A moment hierarchy for spins 1 on a polyhedron of 9 quadrilaterals and 4 pentagons

All 17 sites have spin s = 1. H = Σ J Sᵢ·Sⱼ over 28 bonds:
J = 1 on the path 1–2–…–17, 1–4, 1–12, 2–14, 3–6, 4–11, 5–8, 5–10, 7–14, 9–15, 10–16, 11–17, 13–17
It has 1.3×10⁸ states and 8 site symmetries. Enclose its ground-state energy E₀.

Bounds are rounded outwards (lower ones down, upper ones up). Gaps and percentages come from the printed bounds.

Luttinger–Tisza. As a matrix, J + diag(μ) ⪰ 0 for μ = 2.86 on {1,3,6,8,9,12,16,17}, 2.38 on {2,7,13,15}, 3.98 on {4,5,10,11} and 2.22 on {14}. Then H + ½Σ μSᵢ² is a sum of squares, and E₀ ≥ −½Σ μ s(s+1) = −½(8×2.86×2 + 4×2.38×2 + 4×3.98×2 + 2.22×2) ≥ −50.540. With s² instead, unentangled states have ⟨H⟩ ≥ −25.270.

Or split H into solvable pieces and their symmetry images, and add up the minima. S(A) sums the spins on the sites A:
  0.5 S₄·S(1,3,5,11) ≥ −0.5×1×(4 + 1) = −2.5; likewise S₅·S(4,6,8,10), S₁₀·S(5,9,11,16) and S₁₁·S(4,10,12,17)
  0.5 S₁₄·S(2,7,13,15) ≥ −0.5×1×(4 + 1) = −2.5
  0.5 S₁·S(2,4,12) ≥ −0.5×1×(3 + 1) = −2 [8 images]
  0.5 S₂·S(1,3,14) ≥ −0.5×1×(3 + 1) = −2; likewise S₇·S(6,8,14), S₁₃·S(12,14,17) and S₁₅·S(9,14,16)
Pairs in several pieces get their full J: 2×0.5 = 1 on 1–2, 1–4, 1–12, 2–14, 4–5 (and pairs equivalent by symmetry). So E₀ ≥ −4×2.5 − 2.5 − 8×2 − 4×2 = −36.5. Luttinger–Tisza's optimum would make 0.5 S₄·S(1,3,5,11) ≈ −4.0, below its minimum.

Singlets on 2–14, 3–4, 5–8, 6–7, 9–15, 10–16, 11–17, 12–13 give E₀ ≤ −8×2 = −16.

Matrix-product states of spin 0 keeping 10, 30, 100 and 300 multiplets (9 s) certify E₀ ≤ −31.506, −31.962, −32.021 and −32.023. From below, minimize ⟨H⟩ over moments that obey ⟨O†O⟩ ≥ 0 for O in a growing span of operators, and two commutator conditions that any ground state meets. Quadratics are Sᵢ·Sⱼ, Sᵢ×Sⱼ and the symmetric traceless tensors SᵢᵃSⱼᵇ (also with i = j). Gaps are relative to the best trial energy, −32.023:
  the identity and the 17 spins, which is Luttinger–Tisza with the best μ (24 moments, <0.1 s): E₀ ≥ −50.452, gap 58%
  + quadratics on the 28 bonds (247 moments, 0.1 s): E₀ ≥ −33.374, gap 4.2%
  + quadratics on 76 pairs within distance 2 (939 moments, 1 s): E₀ ≥ −33.029, gap 3.1%
  + quadratics on all 136 pairs (1276 moments, 4 s): E₀ ≥ −32.698, gap 2.1%
  + ⟨[H, Sᵢ·Sⱼ×Sₖ]⟩ = 0 (1276 moments, 3 s): E₀ ≥ −32.659, gap 2.0%
  + ⟨[O†, [H, O]]⟩ ≥ 0 (1276 moments, 10 s): E₀ ≥ −32.539, gap 1.6%
  + Sᵢ(Sⱼ·Sₖ) and Sᵢ·Sⱼ×Sₖ on connected sites (5288 moments, 70 s): E₀ ≥ −32.181, gap 0.49%
So −1.8930 ≤ E₀/17 ≤ −1.8837. Entanglement gains at least −25.27 + 32.023 = 6.753, and the enclosure's width, 0.158, is 2.3% of that.

The quadratics gain 17.754 in reaching −32.698. That bound falls to −34.072 (8% of the gain lost) without Sᵢ·Sⱼ, falls to −39.621 (39% of the gain lost) without Sᵢ×Sⱼ and falls to −32.718 (under 1% of the gain lost) without the tensors.

Uncertified mean ⟨Sᵢ·Sⱼ⟩ in the last relaxation (trial state in brackets), for 52 of the 136 pairs:
  distance 1: −1.234 (−1.226) on 8 pairs like 1–2, −1.218 (−1.217) on 8 pairs like 1–4, −1.197 (−1.193) on 4 pairs like 1–12, −0.812 (−0.798) on 4 pairs like 2–14, −1.131 (−1.130) on 4 pairs like 4–5
  distance 2: 0.920 (0.924) on 4 pairs like 1–3, 0.793 (0.802) on 8 pairs like 1–5
  distance 3: −0.767 (−0.781) on 8 pairs like 1–6
  distance 4: 0.716 (0.737) on 4 pairs like 1–9
The pieces' gap of 14% arises as the trial state's unrounded correlations give 0.5 S₄·S(1,3,5,11) ≈ −2.35 against −2.5, 0.5 S₁₄·S(2,7,13,15) ≈ −1.60 against −2.5, 0.5 S₁·S(2,4,12) ≈ −1.82 against −2 and 0.5 S₂·S(1,3,14) ≈ −1.62 against −2.

With ⟨H⟩ at most the trial energy, quadratics and commutators certify that in any ground state ⟨Sᵢ·Sⱼ⟩, averaged over the 4 pairs like 2–14, is in [−1.017, −0.565], out of [−2, 1]. Likewise S(S+1) ≤ 3.2, so the total spin is at most 1.